Electrons at fillings 1/6, 2/7 and 1/2 of graphene's N = 1 Landau level, with softened Coulomb repulsion

Spin-polarized electrons on the infinite plane are confined to graphene's N = 1 Landau level, with ν particles per flux quantum. Lengths are in magnetic lengths ℓ, and energies in e²/ℓ. The Coulomb law is softened over a length 0.5. The pair potential is v(r) = 1/√(r² + 0.25), with transform v̂(k) = 2π exp(−0.5k)/k. The level's form factor is F = 1 − (1/4)x, with x = k². We bound ε, the least interaction energy per particle less the uniform mean field, in this projected model.

Bounds are rounded outwards: lower ones and their terms down, and upper ones (the trial states' energies) up. Gaps and percentages come from the printed numbers.

The guiding centres Rⱼ have a structure factor s = ⟨|Σⱼ exp(ik·Rⱼ)|²⟩/N ≥ 0, averaged over angles and without the mean density's peak. Write x = k² and [f] = ∫s f exp(−x/2) dx. A particle has on average aₘ = 2ν − 2(−1)ᵐ + [Lₘ] ≥ 0 partners of relative angular momentum m, with Laguerre's Lₘ(x). The statistics make aₘ = 0 for even m. With U = (1 − (1/4)x)² v̂/(4π), ε = ε₀ + [U]/2, where ε₀ = −½∫U exp(−x/2) dx = −0.33224, rounded down. Since s ≥ 0, any W ≤ U has [W] ≤ [U]. A certificate is a W whose moment the constraints bound from below. Interval arithmetic proves each inequality for all x > 0.

Those are the pair constraints. For three-fermion operators O, ⟨O†O + OO†⟩ ≥ 0 gives matrix conditions on the same unknowns. T2 is for a pair with odd m and a hole with angular momentum j about it, up to some m + j. Its diagonal is aₘ/4 + [ψ] ≥ 1, where ψ = 2(i!/(i + l)!) xˡ Lᵢ⁽ˡ⁾(x)² exp(−x/2), i = min(m, j) and l = |m − j|. T1 is for three particles, up to some total angular momentum, and starts with 3a₁ + a₃ ≥ 16 − 16/(3ν).

ν = 1/6.
W = 0.2189L₀ + 0.1186L₁ + 0.0604L₂ + 0.0269L₃ + 0.0102L₄ + 0.0033L₅ = 0.4383 − 0.3774x + 0.2353x²/2 − 0.1007x³/6 + 0.0267x⁴/24 − 0.0033x⁵/120 ≤ U

x | 0.5 | 1 | 1.4 | 2 | 5.3 | 7 | 13.3
U | 0.3801 | 0.1706 | 0.0988 | 0.0436 | 0.0073 | 0.0283 | 0.1197
W | 0.2770 | 0.1629 | 0.0986 | 0.0368 | 0.0070 | 0.0136 | 0.1108

So [W] = 0.2814 − 0.8766ν + 0.1186a₁ + 0.0269a₃ + 0.0033a₅, and ε ≥ −0.33224 + 0.06765 = −0.26459.

ν = 2/7.
W = 0.15L₀ + 0.0722L₁ + 0.0322L₂ + 0.0104L₃ + 0.0025L₄ + 0.0004L₅ = 0.2677 − 0.1798x + 0.0824x²/2 − 0.0244x³/6 + 0.0045x⁴/24 − 0.0004x⁵/120 ≤ U

x | 0.5 | 1 | 2.2 | 4 | 7.8 | 10 | 15 | 20.1
U | 0.3801 | 0.1706 | 0.0325 | 0 | 0.0400 | 0.0732 | 0.1408 | 0.1920
W | 0.1876 | 0.1252 | 0.0325 | −0.0080 | 0.0398 | 0.0647 | 0.0766 | −0.0563

So [W] = 0.2034 − 0.5354ν + 0.0722a₁ + 0.0104a₃ + 0.0004a₅, and ε ≥ −0.33224 + 0.02521 = −0.30703.

ν = 1/2. Use T2 for m = 1 and j = 4, with ψ = (1/12)x³(4 − x)² exp(−x/2). The optimum with pair constraints alone violates it, with a₁/4 + [ψ] = 0.611.
W = 0.1746L₀ + 0.1023L₁ + 0.0418L₂ + 0.0324L₃ + 0.0108L₄ − 0.0012L₆ + 0.0204ψ = 0.3607 − 0.3191x + 0.1858x²/2 − 0.0516x³/6 − 0.0072x⁴/24 + 0.0072x⁵/120 − 0.0012x⁶/720 + 0.0204ψ ≤ U

x | 0.5 | 1 | 2.4 | 5 | 7 | 10 | 18.9
U | 0.3801 | 0.1706 | 0.0238 | 0.0046 | 0.0283 | 0.0732 | 0.1815
W | 0.2253 | 0.1349 | 0.0237 | 0.0041 | −0.0202 | −0.3946 | 0.1056

So [W] = 0.0151 + 0.0204(a₁/4 + [ψ] − 1) + 0.0324(3a₁ + a₃ − 16/3), and ε ≥ −0.33224 + 0.00755 = −0.32469.

Upper bounds come from Hartree–Fock states. Uniform occupation gives νε₀, and each density wave adds its direct energy less its exchange. One crystal that converged poorly is left out.

State | ν = 1/6 | ν = 2/7 | ν = 1/2
uniform occupation | −0.0553 | −0.0949 | −0.1661
stripes | −0.2114 (period 5.5) | −0.2490 (period 4.7) | −0.2815 (period 4.3)
triangular Wigner crystal | −0.2484 | −0.2783 | −0.2895
triangular crystal of 2-particle bubbles | −0.1668 | −0.2393 | −0.2861
triangular crystal of 3-particle bubbles | – | – | −0.2747

Optimized lower bounds follow, first from the pair constraints up to a given m, and last with one group of them left out.

Constraints | ν = 1/6 | ν = 2/7 | ν = 1/2 | Time
s ≥ 0 alone | −0.3323 | −0.3323 | −0.3323 | –
m ≤ 1 | −0.3125 | −0.3240 | −0.3323 | 0.03 s
m ≤ 3 | −0.2760 | −0.3081 | −0.3323 | 0.04 s
m ≤ 5 | −0.2644 | −0.3069 | −0.3323 | 0.05 s
m ≤ 7 | −0.2611 | −0.3064 | −0.3309 | 0.05 s
m ≤ 11 | −0.2605 | −0.3061 | −0.3308 | 0.06 s
m ≤ 15 | −0.2605 | −0.3059 | −0.3308 | 0.09 s
m ≤ 19 | −0.2603 | −0.3058 | −0.3308 | 0.09 s
pairs and T1 to 15 | −0.2603 | −0.3058 | −0.3207 | 0.2 s
pairs and T2 to 4 | −0.2603 | −0.3058 | −0.3298 | 0.1 s
pairs and T2 to 10 | −0.2602 | −0.3011 | −0.3183 | 0.3 s
pairs and T1 to 15 and T2 to 16 | −0.2600 | −0.2985 | −0.3172 | 1.5 s
m ≤ 19 without the statistics' zeros | −0.2604 | −0.3065 | −0.3318 | –
m ≤ 19 without aₘ ≥ 0 | −0.3300 | −0.3303 | −0.3309 | –

With gaps relative to the best trial state's gain over uniform occupation:
At ν = 1/6, −0.2600 ≤ ε ≤ −0.2484 (6.0%); T1 and T2 close 2.5% of the gap that pairs leave.
At ν = 2/7, −0.2985 ≤ ε ≤ −0.2783 (11%); T1 and T2 close 27% of the gap that pairs leave.
At ν = 1/2, −0.3172 ≤ ε ≤ −0.2895 (22%); T1 and T2 close 33% of the gap that pairs leave.

The first amplitudes at the relaxations' optima are uncertified, and 0 means under 0.0005.

m | 1 | 3 | 5 | 7
pseudopotential Vₘ | 0.432 | 0.286 | 0.223 | 0.188
ν = 1/6: aₘ with pair constraints | 0 | 0 | 0 | 0
with T1 and T2 | 0 | 0 | 0 | 0
in the best trial state | 0.002 | 0.05 | 0.29 | 0.81
ν = 2/7: aₘ with pair constraints | 0 | 0 | 2.73 | 3.58
with T1 and T2 | 0 | 0.56 | 2.49 | 1.22
in the best trial state | 0.13 | 0.90 | 1.81 | 1.74
ν = 1/2: aₘ with pair constraints | 0.18 | 4.55 | 1.81 | 0
with T1 and T2 | 0.72 | 3.18 | 2.02 | 1.29
in the best trial state | 1.18 | 2.57 | 1.99 | 1.50